A particle in a convex hexagon

The vertices are A(0, 0), B(3, 0), C(5, 2), D(6, 4), E(3, 5) and F(0, 5). Bound the lowest eigenvalue λ of the continuum −∇² with hard walls.

Bounds are rounded outwards (lower ones down, upper ones up), and mean energies are rounded up. Gaps and errors come from the printed bounds.

Each side has a linear function d that vanishes on it, and a point's distance from it is d/|∇d|.

side | function | length | value at (5/2, 5/2) | length/distance
AB | d₁ = y | 3 | 5/2 | 6/5
BC | d₂ = y + 3 − x | 2√2 | 3 | 4/3
CD | d₃ = y + 8 − 2x | √5 | 11/2 | 10/11
DE | d₄ = 18 − x − 3y | √10 | 8 | 5/4
EF | d₅ = 5 − y | 3 | 5/2 | 6/5
FA | d₆ = x | 5 | 5/2 | 2

The area is S = 23.5, the perimeter P = 19.227, and the last column adds up to Q = 7.8924. As d₂ + d₅ + d₆ = 8, the inradius is R ≤ 8/(√2 + 1 + 1) ≤ 2.344. With j = 2.4048255… the first zero of J₀, the classical inequalities for convex regions give:

name | inequality | bound
Hersch | λ ≥ (π/2R)² | 0.4490
Makai | λ ≥ (πP/4S)² | 0.4129
Faber–Krahn | λ ≥ πj²/S | 0.7731
Pólya–Szegő | λ ≤ j²Q/2S | 0.9712
Pólya | λ ≤ (πP/2S)² | 1.652

Next, |∇ψ|² = (∂yψ)² + (∂xψ)². The longest chords in these directions are 5×(0, 1) (between F and A) and 6×(1, 0) (between D and (0, 4)). On a chord t×v, the squared derivative along v costs at least π²/t², so λ ≥ π²(1/25 + 1/36) ≥ 0.6689.

Barta's bound is the infimum of −∇²φ/φ for a positive φ. With φ = d₁^0.7 d₂^0.4 d₃^0.6 d₄^0.2 d₅^0.8 d₆ that ratio is

0.21/d₁² + 0.48/d₂² + 1.2/d₃² + 1.6/d₄² + 0.16/d₅² − 0.56/(d₁d₂) − 0.84/(d₁d₃) + 0.84/(d₁d₄) + 1.12/(d₁d₅) − 1.44/(d₂d₃) + 0.32/(d₂d₄) + 0.64/(d₂d₅) + 0.8/(d₂d₆) + 0.24/(d₃d₄) + 0.96/(d₃d₅) + 2.4/(d₃d₆) − 0.96/(d₄d₅) + 0.4/(d₄d₆).

Exact Bernstein coefficients on 15 triangles show it to be at least 0.598. At (2.5, 2.3), where d = (2.3, 2.8, 5.3, 8.6, 2.7, 2.5), it is 0.6001. This bound is below Faber–Krahn's.

Crouzeix–Raviart elements prove λ₂ ≥ 1.93, so Temple's bound is mean − variance/(1.93 − mean). The trial states are d₁d₂d₃d₄d₅d₆ times a polynomial. The mean energy and variance below belong to the polynomial that is best for Temple, and Rayleigh's upper bound has its own.

degree | terms | mean | variance | Temple | Rayleigh | gap/Rayleigh | time
0 | 1 | 1.048 | 0.7603 | 0.185 | 1.048 | 82% | 7 ms
1 | 3 | 0.9330 | 0.4553 | 0.4763 | 0.9089 | 48% | 9 ms
2 | 6 | 1.0768 | 0.40454 | 0.6026 | 0.8845 | 32% | 10 ms
4 | 15 | 1.0895 | 0.34984 | 0.6732 | 0.8594 | 22% | 20 ms
6 | 28 | 1.0874 | 0.308 | 0.7218 | 0.8524 | 15% | 30 ms
8 | 45 | 1.0878 | 0.27743 | 0.7583 | 0.8500 | 11% | 50 ms

Lehmann–Goerisch with 681 quintic finite-element functions gives 0.8478236 ≤ λ ≤ 0.8478242. Measured from the latter, Temple's error at degree 8 is about 41 times Rayleigh's. At E, with 161.6°, ψ grows as r^1.11, but these polynomials as r².